14 s and d bosons between the U(5) and O(6) limits: the lowest L = 2 level

In the interacting boson model of a nucleus, 14 bosons occupy one s and five d states. With n_d the number of d bosons, d̃_m = (−1)^m d_(−m) and T_k = [d† × d̃] coupled to rank k,
H = 30 n_d − Q·Q, Q = d†s + s†d̃,
in units of the quadrupole strength. Bound E, the lowest energy with angular momentum L = 2.

After allowing for any numerical error, bounds are rounded outwards (lower ones down, upper ones up), and gaps come from the printed numbers. In the pair matrices, diagonal elements are rounded down, and the others away from zero.

Q is a generator of O(6), and Q·Q = σ(σ + 4) − τ(τ + 3) in the labels of O(6) and O(5). So at L = 2, H = f − σ(σ + 4), with f = 30 n_d + τ(τ + 3), and E is at least the sum of the parts' minima. This L allows τ = 1, 2, 4, 5, 7, … with n_d = τ, τ + 2, …, and f is least at n_d = 1, τ = 1. With σ ≤ 14, E ≥ 34 − 252 ≥ −218.00. The two parts both conserve τ, and together are tridiagonal in n_d, since σ(σ + 4) = 14·18 − P†P with P = d̃·d̃ − s². At τ = 1 the diagonal is (−62, −34, 10, 70, 146, 238, 346) and the off-diagonal −(√2184, √3960, √4752, √4368, √3000, √1224), with no eigenvalue below −115.52. Next, τ = 2 has none below −98.21, τ = 4 none below −50.17 and τ = 5 none below −20.06, nor do the remaining τ. So E ≥ −115.52, which is sharp up to rounding, as these matrices are all of H.

H is also a sum over 91 pairs, once one-body terms are shared among 13 partners. On the pair states (s², d²) of spin 0, (sd, d²) of spin 2 and d² of spin 4, the pair Hamiltonian, rounded so that its lowest eigenvalues can only fall, is [−0.7693, −4.4722; −4.4722, 4.4615], [−0.1539, 0; 0, 4.4615] and 4.4615, with lowest eigenvalues ≥ −3.3348, −0.1539 and 4.4615. So E ≥ 91·(−3.3348) ≥ −303.47. Fixing ⟨L·L⟩ = 6 gives −188.87. That optimum is no state, since its unrounded moments give ⟨|d†s − s†d̃|²⟩ ≈ −143 and ⟨T₃·T₃⟩ ≈ −14.

Squares of one-body operators can't be negative, so they can be subtracted from H first, as can any multiple of L·L − 6, which vanishes in this sector. The best choice, rounded, is O₁†·O₁ + 4.45 T₃·T₃ + 0.445 (L·L − 6), with O₁ = −0.35 d†s + 0.62 s†d̃. The pair matrices become [−0.8342, −3.5017; −3.5017, 20.8625], [−1.3928, 0; 0, −1.3875] and −1.3875, with lowest eigenvalues ≥ −1.3854, −1.3928 and −1.3875. So E ≥ 91·(−1.3928) ≥ −126.75. Unrounded, the bound is −126.24. Reoptimized, it falls to −145.38 without the squares of rank 2 and −132.88 without T₃·T₃, while any other one kind can be left out to these digits.

The lowest L = 2 states of the three symmetry limits, and diagonalization (564 states), give upper bounds. The relaxations' moments are uncertified.
source | bound on E | ⟨n_d⟩ | ⟨n_d²⟩ | ⟨Q·Q⟩
U(5) vibrator | ≤ −61.99 | 1.00 | 1.00 | 92.00
O(6) γ-soft rotor | ≤ −61.99 | 6.20 | 42.23 | 248.00
SU(3) rotor | ≤ 61.32 | 9.02 | 84.75 | 209.43
diagonalization | ≤ −115.51 | 2.83 | 10.67 | 200.50
with squares (30 ms) | ≥ −126.24 | 2.36 | 10.12 | 197.13
pairs and L·L (20 ms) | ≥ −188.87 | 2.47 | 34.64 | 263.11
So −115.52 ≤ E ≤ −115.51, with the lower bound from the tridiagonal matrices. Relative to the quadrupole energy 200.50, the gaps are 51% for the separate Casimirs, 37% for pairs with ⟨L·L⟩ fixed and 5.4% with squares. Those last two fix only the mean of L·L, and mixing 3/406 of the true L = 28 level into the L = 0 one meets that at the energy (3/406)·406.00 + (403/406)·(−127.76) ≈ −123.82, which no positivity condition could exclude.

Two lower bounds and the upper bound, for even L up to 8:
L | tridiagonal | with squares | E ≤
0 | −127.77 | −128.91 | −127.76
2 | −115.52 | −126.24 | −115.51
4 | −98.21 | −120.01 | −98.20
6 | −76.31 | −109.03 | −76.30
8 | −50.17 | −89.50 | −50.16
E(2) − E(0) lies between 12.24 and 12.26, and the ratio [E(4) − E(0)]/[E(2) − E(0)] between 2.41 and 2.42, which excludes a harmonic vibrator's 2 and a rigid rotor's 10/3.